A stack of three layers of electrons

Fermions with the Coulomb interaction fill parallel planes, each with density 1/(πr_s²) and a neutralizing background in that plane, with no tunnelling. In Hartree units, we bound the ground-state energy per particle, ε, for d = 4, 10 and 30.

Layer | Height z | Charge | r_s | Flavours | Principal masses
1 | 0 | −1 | 15 | 6 | 1
2 | d | −1 | 15 | 6 | 1, 4
3 | 2d | −1 | 8 | 1 | 1, 9

Bounds on ε are rounded outwards (lower ones down, upper ones up). Gaps and the trial's gain come from the printed numbers.

A layer with ν flavours has kinetic energy at least t = 1/(ν m r_s²), and its Fermi sea has the exchange energy −8/(3π√ν r_s), with m the masses' geometric mean and exchange reduced by the ellipse. From above, each layer is independently a sea, a polarized sea or a crystal (a polarized determinant of Gaussians on a triangular lattice). Let x be its share of the particles.

Layer | Share x | t | Exchange | Best state | Kinetic | Potential
1 | 64/353 | 0.000741 | −0.0231 | crystal | 0.00890 | −0.06627
2 | 64/353 | 0.000370 | −0.0224 | crystal | 0.00657 | −0.06753
3 | 225/353 | 0.00521 | −0.0986 | crystal | 0.01739 | −0.12425
So Σxt = 0.00352 and ε ≤ −0.0895.

From below (Onsager, Lieb–Narnhofer), smear each charge of layer i, and its background, over a ball of radius Rᵢ, and let zᵢⱼ be the layers' distances. By Newton's theorem that can only lower repulsion. The smeared energy is positive, once the self-energies 3x/(5R) are added. A sheet's potential is −2πn|z|, so unsmearing the backgrounds costs xᵢ⟨|zᵢⱼ + h − h′| − zᵢⱼ⟩/r_s,j² for each ordered pair of layers, h and h′ being heights in their balls. Within a layer that's 18xR/(35r_s²). For hollow shells 3/5 and 18/35 become 1/2 and 2/3.

d = 4 | 1 | 2 | 3
R | 9.3 | 7.8 | 7.6
R/r_s | 0.62 | 0.52 | 0.95
self-energy | 0.01170 | 0.01395 | 0.05032
own background | 0.00385 | 0.00323 | 0.03893
The overlap 2–3 (7.8 + 7.6 > 4) costs 0.00650, 1–2 (9.3 + 7.8 > 4) costs 0.00240 and 1–3 (9.3 + 7.6 > 8) costs 0.00160. So ε ≥ 0.00352 − 0.07597 − 0.04601 − 0.01050, which certifies −0.1290.

d = 10 | 1 | 2 | 3
R | 13.4 | 10.6 | 8.4
R/r_s | 0.89 | 0.71 | 1.1
self-energy | 0.00812 | 0.01026 | 0.04553
own background | 0.00555 | 0.00439 | 0.04302
The overlap 2–3 (10.6 + 8.4 > 10) costs 0.00111 and 1–2 (13.4 + 10.6 > 10) costs 0.00103. The remaining overlap 1–3 costs less than 0.00001. So ε ≥ 0.00352 − 0.06391 − 0.05296 − 0.00215, which certifies −0.1155.

d = 30 | 1 | 2 | 3
R | 16.2 | 16.2 | 8.6
R/r_s | 1.1 | 1.1 | 1.1
self-energy | 0.00671 | 0.00671 | 0.04447
own background | 0.00671 | 0.00671 | 0.04405
The overlap 1–2 costs less than 0.00001. So ε ≥ 0.00352 − 0.05789 − 0.05747 − 0.00001, which certifies −0.1119.

ε ≥ | d = 4 | d = 10 | d = 30
equal shells | −0.1354 (R = 6.3) | −0.1224 (R = 7.5) | −0.1207 (R = 8.1)
unequal shells | −0.1349 | −0.1203 | −0.1164
unequal balls | −0.1290 | −0.1155 | −0.1119
best gap/0.0930, the trial's gain over Σxt | 42% | 28% | 24%